Lowest energy at 5/2 flux quanta per cell in a square lattice with plane group p4mm

A spinless charge in the infinite plane has H = (−i∇ − A)² + V, with

V = 0.4 C₁ − 0.3 C₂ + 0.4 C₃
C₁ = cos x + cos y
C₂ = cos 2x + cos 2y
C₃ = cos 2x cos y + cos x cos 2y

Lengths are in units of a/2π and energies of (2πħ/a)²/2m, for a square of side a. Reciprocal vectors G = (h, j) have integer entries, and |G|² = h² + j². The field B = curl A is uniform, and B times the cell's area is 2π × 5/2. Bound the bottom E₀ of the spectrum.

Bounds are rounded outwards (lower ones down, upper ones up) unless marked ≈, and the factors exp(−X/2) and √(1 − exp(−X)) below are rounded up. Percentages come from the printed numbers.

The cell's area is 4π², so B ≈ 0.3978874, and without V the Landau levels are (2n + 1)B. Term by term, V ≥ v = −(0.4×2 + 0.3×2 + 0.4×2) = −2.2. Hence E₀ ≥ B + v ≥ −1.803. By the diamagnetic inequality, E₀ is also at least its value with no field, which plane waves put above −0.281. To mix the two, let K = (−i∇ − A)² ≥ B and write H = 0.1K + (0.9K + V). The bracket is at least the bottom of −0.9∇² + V, which plane waves put above −0.322. So E₀ ≥ 0.1B − 0.322 ≥ −0.283, which gains nothing.

Let P project on the lowest Landau level. It turns a wave exp(iG·r) into exp(−X/2) times a unitary, with X = |G|²/2B. These are the waves of V and V²:

wave | G² | sum of coefficients' sizes ≤ | X | exp(−X/2) ≤
C₁ | 1 | 2 | 1.257 | 0.534
C₂ | 4 | 2 | 5.0265 | 0.082
C₃ | 5 | 2 | 6.28 | 0.044
C₄ = cos x cos y | 2 | 1 | 2.513 | 0.285
C₅ = cos 2x cos 2y | 8 | 1 | 10.1 | 0.007
C₆ = cos 3x + cos 3y | 9 | 2 | 11.3 | 0.004
C₇ = cos 3x cos y + cos x cos 3y | 10 | 2 | 12.6 | 0.002
C₈ = cos 3x cos 2y + cos 2x cos 3y | 13 | 2 | 16.3 | 0.001
C₉ = cos 4x + cos 4y | 16 | 2 | 20.1 | 0.001
C₁₀ = cos 4x cos y + cos x cos 4y | 17 | 2 | 21.4 | 0.001
C₁₁ = cos 3x cos 3y | 18 | 1 | 22.6 | 0.001
C₁₂ = cos 4x cos 2y + cos 2x cos 4y | 20 | 2 | 25.1 | 0.001

So ‖PVP‖ ≤ 0.8×0.534 + 0.6×0.082 + 0.8×0.044 = 0.5116. Each wave leaks out of the level with amplitude √(1 − exp(−X)), so the squared coupling to higher levels is at most (0.8×0.846 + 0.6×0.997 + 0.8×1)² ≤ 4.306. It's also at most ‖PV²P‖, and
V² = 0.33 − 0.24 C₁ + 0.28 C₂ − 0.36 C₃ + 0.72 C₄ + 0.5 C₅ − 0.12 C₆ + 0.24 C₇ − 0.12 C₈ + 0.085 C₉ − 0.12 C₁₀ + 0.08 C₁₁ + 0.04 C₁₂
makes that at most 0.33 + 0.48×0.534 + 0.56×0.082 + 0.72×0.044 + 0.72×0.285 + 0.5×0.007 + 0.24×0.004 + 0.48×0.002 + 0.24×0.001 + 0.17×0.001 + 0.24×0.001 + 0.08×0.001 + 0.08×0.001 ≤ 0.876. The two blocks of H are at least B − 0.5116 ≥ −0.1138 and 3B + v ≥ −1.0064. The 2×2 matrix with that diagonal and squared coupling 0.876 gives E₀ ≥ −1.598, which is no improvement. From above, the level's Gaussian state damps each wave by exp(−X). Centred at (1, 1)π, where C₁ ≈ −2.00, C₂ ≈ 2.00 and C₃ ≈ −2.00, it gives E₀ ≤ 0.165.

The unitaries for (1, 0) and (0, 1) commute up to exp(±2πi × 2/5), so they reduce to 5×5 clock and shift matrices, times phases exp(iθ₁) and exp(iθ₂). Now let P keep N levels. At each θ, Ritz's method gives an upper bound. Any E < (2N + 1)B + v is a lower one if no eigenvalue falls below it on subtracting [PV²P − (PVP)²]/[(2N + 1)B + v − E] (Schur). The best state's energy is stationary in θ, so a grid of half-spacing δ misses it by at most ½Σ|V(G)|(|h| + |j|)²δ² ≈ 5.20δ², an allowance that the lower bounds include.

N | (2N + 1)B + v | E₀ ≥ | E₀ ≤ | width/(B − E₀) | allowance for θ | time
1 | −1.01 | −1.329 | 0.096 | 260% | 0.0063 | 0.4 s
2 | −0.21 | −0.855 | 0.053 | 166% | 0.0063 | 0.5 s
4 | 1.38 | −0.318 | −0.056 | 48% | 0.0063 | 0.5 s
8 | 4.56 | −0.161 | −0.135 | 4.7% | 0.00070 | 12 s
20 | 14.11 | −0.15071 | −0.15044 | 0.049% | 7.8×10⁻⁵ | 43 s

So −0.15071 ≤ E₀ ≤ −0.15044, and the lattice lowers the energy by between 0.54832 and 0.54860. The lowest level's upper bound alone finds 55% of the proved 0.54832. At other fields:

flux quanta | B | E₀ | B − E₀
0 | 0 | [−0.281, −0.280] | [0.280, 0.281]
2 | 0.3183 | [−0.190, −0.188] | [0.506, 0.509]
5/2 | 0.3978874 | [−0.15071, −0.15044] | [0.54832, 0.54860]
6 | 0.9549 | [0.124, 0.125] | [0.829, 0.831]